Local-energy lower bounds in the S sector of charges −3, −2, +5 with masses 1, 3, 1

Particles 1, 2 and 3 have charges −3, −2, +5 and masses 1, 3, 1, and move in continuous space. With ħ = 1,
H = p₁²/2 + p₂²/6 + p₃²/2 − 15/r₁ − 10/r₂ + 6/r₁₂,
where r₁ and r₂ are measured from particle 3 and p₃ = −p₁ − p₂.
The S sector has L = 0 and even parity. Its continuum starts at E∞ = −56.25, the 1s energy of the pair (1, 3), whose reduced mass is 0.5. Bound the bottom E₁ of its spectrum from below without knowing any higher level, with gaps relative to the binding energy B = E∞ − E₁.

Bounds and the final range are rounded outwards (lower ends down, upper ends up). Gaps come from the printed numbers.

Barta's inequality. Take φ = exp(−S), which needn't be normalizable. Writing ψ = φf gives ⟨H⟩ = ∫ |φ|² Σᵢ|∇ᵢf|²/(2mᵢ) + ⟨Hφ/φ⟩, so E₁ is at least the infimum of the local energy Hφ/φ = V + Σᵢ(ΔᵢS − |∇ᵢS|²)/(2mᵢ). The poles of the potential V cancel if S's slope in each distance is exactly that pair's reduced mass times its attraction, here 0.5 × 15, 0.75 × 10 and −0.75 × 6. That gives S₀ = 7.5r₁ + 7.5r₂ − 4.5r₁₂ and, with θᵢ the angle at particle i,
Hφ/φ = −107.25 + 33.75 cos θ₁ + 11.25 cos θ₂ − 56.25 cos θ₃.
This is least on a straight line, since a stationary triangle would need all three cosines' coefficients to share a strict sign. With particle 1, 2 or 3 in the middle it is −186, −141 or −6, so E₁ ≥ −186. Dropping the repulsion and p₃² gives −262.5, which is worse. From above, 126 Hylleraas terms give E₁ ≤ −71.057, which sets the scale B ≈ 14.81.

Cubic corrections. Take S = S₀ + P/(ℓ² + r₁² + r₂²) with ℓ = 0.3, where the cubic P leaves those slopes unchanged wherever two particles meet. Hφ/φ is concave in P, so the best P solves a convex problem. Its terms were dropped one at a time, always the one least missed on a sample of triangles. The table admits them in the reverse order, and gives the best bound so far:
term added | E₁ ≥ | gap/B
r₁₂² | −186 | 7.8
r₂(r₁² − r₁₂²) | −144.7 | 5.0
r₁³ | −131.1 | 4.1
r₁₂³ | −129.9 | 4.0
[r₁r₂(r₁ + r₂ − r₁₂) + r₁₂(r₁² + r₂²)/2] | −129.7 | 4.0
r₁(r₂² − r₁₂²) | −126 | 3.7
r₂³ | −111.7 | 2.7
r₂² | −109.4 | 2.6
r₁² | −106.7 | 2.4
r₁₂(r₁² − r₂²) | −106.6 | 2.4
With all the terms, ℓ = 0.05 gives −126.7, ℓ = 0.1 gives −116.8, ℓ = 0.7 gives −121.6 and ℓ = 2 gives −156.5.

Certificates. Clearing denominators turns Hφ/φ − E into a polynomial of degree 11, and its Bernstein coefficients are checked to be nonnegative on boxes of size and shape that cover all triangles, however large. With P's coefficients rounded, which can cost a little,
P = 1.4r₁₂² − 3.3r₂(r₁² − r₁₂²) proves E₁ ≥ −147.2;
P = 1.5r₁₂² − 4.1r₁³ − 1.2r₁₂³ − 2.5r₁(r₂² − r₁₂²) − 3.5r₂(r₁² − r₁₂²) + 3.5[r₁r₂(r₁ + r₂ − r₁₂) + r₁₂(r₁² + r₂²)/2] proves E₁ ≥ −128.5;
P = 0.42r₁² + 0.73r₂² + 1.6r₁₂² − 5.1r₁³ − 5.4r₂³ − 4.1r₁₂³ − 5r₁(r₂² − r₁₂²) − 6.2r₂(r₁² − r₁₂²) + 6.7[r₁r₂(r₁ + r₂ − r₁₂) + r₁₂(r₁² + r₂²)/2] proves E₁ ≥ −108.2. On a few triangles, the local energy of S₀ compares as follows with that for the last P, whose three parts use the unrounded slopes:
r₁, r₂, r₁₂ | Hφ/φ for S₀ | S's three slopes | V | terms linear in S | quadratic term | Hφ/φ
0.1, 0.2, 0.1 | −186 | 7.25, 5.88, −0.368 | −140 | 181 | −120 | −79
0.1, 0.2, 0.3 | −6 | 7.45, 6.96, 2.15 | −180 | 177 | −60 | −63
0.1, 0.5, 0.4 | −186 | 7.33, 1.67, 3.29 | −155 | 159 | −53 | −49
0.2, 0.1, 0.1 | −141 | 5.13, 7.83, −0.539 | −115 | 146 | −106 | −75
0.2, 0.3, 0.4 | −60 | 5.59, 4.69, 2.93 | −93.33 | 49.95 | −60.24 | −103.62
0.3, 0.4, 0.5 | −78 | 4.56, 3.83, 2.97 | −63.0 | 24.4 | −47.6 | −86.2
0.4, 0.5, 0.1 | −186 | 6.01, 4.54, −2.00 | 3 | 25 | −89 | −61
0.5, 0.2, 0.4 | −116 | 1.64, 7.66, 2.36 | −65.0 | 59.8 | −55.4 | −60.6

What holds the cubic bound down at ℓ = 0.3. The dual optimum (uncertified) is a distribution over the triangles where Hφ/φ is least. Each row merges nearby triangles and shows the heaviest:
weight | r₁, r₂, r₁₂
46% | 0.186, 0.252, 0.358
24% | 0.0936, 0.0936, ≈ 0 (flat)
13% | infinitely large, as 1.00 : 1.00 : ≈ 0 (flat)
7% | 0.194, ≈ 0, 0.194 (flat)
7% | infinitely large, as ≈ 0 : 1.00 : 1.00 (flat)
3% | ≈ 0, 0.227, 0.227 (flat)
< 1% | all others

Higher degrees. Take S = S₀ + P/(ℓ² + r₁² + r₂²)ⁿ, with P of degree 2n + 1 and ℓ from a coarse scan:
n | coefficients | ℓ | E₁ ≥ | gap/B | seconds
1 | 10 | 0.3 | −106.6 | 2.4 | 0.8
2 | 40 | 0.3 | −75.54 | 0.30 | 3
3 | 98 | 0.2 | −71.846 | 0.053 | 30
So −71.846 ≤ E₁ ≤ −71.057. The binding energy lies between 14.807 and 15.596.